Ground-state bootstrap of coupled anharmonic modes

On the whole of ℝ³, with ħ = 1, H = ½(p_x² + p_y² + p_z²) + V and
  V = 0.5x² + 0.25x⁴ + y² + 0.5y⁴ + 0.5z² + 0.25z⁴ + 0.5x²y² + 0.5x²yz − 0.1xy.
Bound the ground energy E₀ on both sides.

Bounds, including derived ones, are rounded outwards (lower ones down, upper ones up). Widths, growth factors and percentages come from the printed numbers, and keep two significant digits.

The ground state is invariant under (x, y, z) → (−x, −y, −z). The partial derivatives of V are
  V_x = x³ + xy² + xyz + x − 0.1y
  V_y = x²y + 0.5x²z + 2y³ − 0.1x + 2y
  V_z = 0.5x²y + z³ + z
Stationarity, ⟨[H, O]⟩ = 0, gives
  O = xp_x: ⟨p_x²⟩ = ⟨x⁴⟩ + ⟨x²y²⟩ + ⟨x²yz⟩ + ⟨x²⟩ − 0.1⟨xy⟩
  O = yp_y: ⟨p_y²⟩ = ⟨x²y²⟩ + 0.5⟨x²yz⟩ + 2⟨y⁴⟩ − 0.1⟨xy⟩ + 2⟨y²⟩
  O = zp_z: ⟨p_z²⟩ = 0.5⟨x²yz⟩ + ⟨z⁴⟩ + ⟨z²⟩
  O = xp_y − yp_x: 0.5⟨x³z⟩ + ⟨xy³⟩ − ⟨xy²z⟩ − 0.1⟨x²⟩ + ⟨xy⟩ + 0.1⟨y²⟩ = 0
  O = xp_z − zp_x: 0.5⟨x³y⟩ − ⟨x³z⟩ − ⟨xy²z⟩ − ⟨xyz²⟩ + ⟨xz³⟩ + 0.1⟨yz⟩ = 0
So E₀ = ⟨ε⟩, with ε = 0.75x⁴ + 1.5x²y² + 1.5x²yz + 1.5y⁴ + 0.75z⁴ + x² − 0.2xy + 2y² + z².

Every state has ⟨O†O⟩ ≥ 0, and the ground state also has ⟨O†[H, O]⟩ ≥ 0, as O cannot lower its energy. For O = ∂_x + W, with a polynomial W, these are ⟨P⟩ ≥ 0 and ⟨N⟩ ≥ 0, where
  P = xV_x + W² − W_x, N = ½V_xx − 2WV_x + 0.5|∇W|², and likewise in the other variables.

From below:
  O = ∂_x + 1.2x: P₁ = x⁴ + x²y² + x²yz + 2.44x² − 0.1xy − 1.2
  O = ∂_y + 1.7y: P₂ = x²y² + 0.5x²yz + 2y⁴ − 0.1xy + 4.89y² − 1.7
  O = ∂_z + 1.1z: P₃ = 0.5x²yz + z⁴ + 2.21z² − 1.1
  ε − 0.5P₁ − 0.5P₂ − 0.5P₃ = 0.25x⁴ + 0.5x²y² + 0.5x²yz + 0.5y⁴ + 0.25z⁴ − 0.22x² − 0.1xy − 0.445y² − 0.105z² + 2
This equals 1.8 + vᵀGv, where the positive pivots of G's Gaussian elimination show that it is a sum of squares:
  v = (z², y², xz, xy, x², 1), G = [0.25, 0, 0, 0, −0.11, −0.0525; 0, 0.5, 0, 0, 0.06, −0.2225; 0, 0, 0.22, 0.25, 0, 0; 0, 0, 0.25, 0.38, 0, −0.05; −0.11, 0.06, 0, 0, 0.25, −0.11; −0.0525, −0.2225, 0, −0.05, −0.11, 0.2], pivots ≈ 0.25, 0.50, 0.22, 0.096, 0.19, 0.0057
Hence E₀ ≥ 1.8.

From above:
  O = ∂_x + 1.7x: N₄ = −3.4x⁴ − 3.4x²y² − 3.4x²yz − 1.9x² + 0.34xy + 0.5y² + 0.5yz + 1.945
  O = ∂_y + 2.2y: N₅ = −4.4x²y² − 2.2x²yz − 8.8y⁴ + 0.5x² + 0.44xy − 5.8y² + 3.42
  O = ∂_z + 1.7z: N₆ = −1.7x²yz − 3.4z⁴ − 1.9z² + 1.945
  −ε − 0.35N₄ − 0.25N₅ − 0.34N₆ = 0.44x⁴ + 0.79x²y² + 0.818x²yz + 0.7y⁴ + 0.406z⁴ − 0.46x² − 0.029xy − 0.725y² − 0.175yz − 0.354z² − 2.19705
This equals −2.57 + vᵀGv:
  v = (z², yz, y², xz, xy, x², 1), G = [0.406, 0, −0.08, 0, 0.01, −0.08, −0.177; 0, 0.16, 0, −0.01, 0.001, 0.22, −0.0875; −0.08, 0, 0.7, −0.001, 0, 0.25, −0.3625; 0, −0.01, −0.001, 0.16, 0.189, 0, 0; 0.01, 0.001, 0, 0.189, 0.29, 0, −0.0145; −0.08, 0.22, 0.25, 0, 0, 0.44, −0.23; −0.177, −0.0875, −0.3625, 0, −0.0145, −0.23, 0.37295], pivots ≈ 0.41, 0.16, 0.68, 0.16, 0.065, 0.036, 0.015
Hence E₀ ≤ 2.57.

Give weight 1 to x, y and z and weight 2 to each momentum. Both conditions, for all O up to a total weight, and stationarity, for products of two such O, form a semidefinite program in the moments. Its least and greatest ⟨H⟩ bound E₀, and its duals are checked exactly. The width between the bounds is relative to the zero-point energy, E₀ − min V ≈ 2.12.

constraints | free moments | lower | upper | width | seconds
⟨V⟩ with position moments only | 21 | −0.0001 | none | — | 0.03
weight 2, without ⟨O†[H, O]⟩ ≥ 0 | 18 | 1.88 | none | — | 0.05
weight 2 (13 operators) | 18 | 1.88 | 2.53 | 0.31 | 0.06
weight 3 (32 operators) | 52 | 2.12266 | 2.139 | 0.0077 | 0.3
weight 4 (71 operators) | 109 | 2.1236125 | 2.12374 | 6.0×10⁻⁵ | 3
weight 5 (140 operators) | 225 | 2.12361634 | 2.12361644 | 4.7×10⁻⁸ | 41

Trial states give E₀ ≤ 2.1261 (Hartree product) and E₀ ≤ 2.12361636 (24 oscillator states a variable). The bootstrap's upper bound passes the first at weight 4.

With constraints left out at weight 4, each bound's distance from the opposite end of the best interval, [2.12361634, 2.12361636], grows by the factor in brackets:

restriction | lower | upper
no O above weight 2 mixes variables | 2.082 (×11000) | 2.182 (×470)
⟨O†O⟩ only without momenta | 2.028 (×25000) | 2.147 (×190)
⟨O†[H, O]⟩ ≥ 0 only to weight 3, stationarity kept | 2.12266 (×250) | 2.139 (×120)
no O of weight 4 acts on z | 2.12327 (×90) | 2.1289 (×43)

The same constraints bound other means. The further columns are uncertified.

mean of | certified at weight 4 | a loose optimum at weight 2, without ⟨O†[H, O]⟩ ≥ 0 | Hartree product state
x² | [0.33868, 0.33886] | 0.40 | 0.34
y² | [0.25778, 0.25787] | 0.30 | 0.26
z² | [0.35542, 0.35563] | 0.44 | 0.35
xy | [0.004754, 0.004831] | 0.0080 | 0 within 10⁻⁴
yz | [−0.008902, −0.008848] | −0.012 | 0 within 10⁻⁴
xz | [−0.000649, −0.000579] | −0.00090 | 0 within 10⁻⁴
x⁴ | [0.32595, 0.32627] | 0.26 | 0.32
p_x² | [0.74320, 0.74334] | 0.62 | 0.75

The covariance of x and y is in [0.004754, 0.004831], so they are correlated. O = −0.06x − 0.09y + z − 0.02x²y has zero mean, ⟨O[H, O]⟩ ≤ 0.5067 and ⟨O²⟩ ≥ 0.361, so E₁ − E₀ ≤ 1.404 (diagonalization gives 1.398). A Gaussian with variances 0.33, 0.25 and 0.35 gives E₀ ≤ 2.1345, above the best upper bound by 0.51% of the zero-point energy.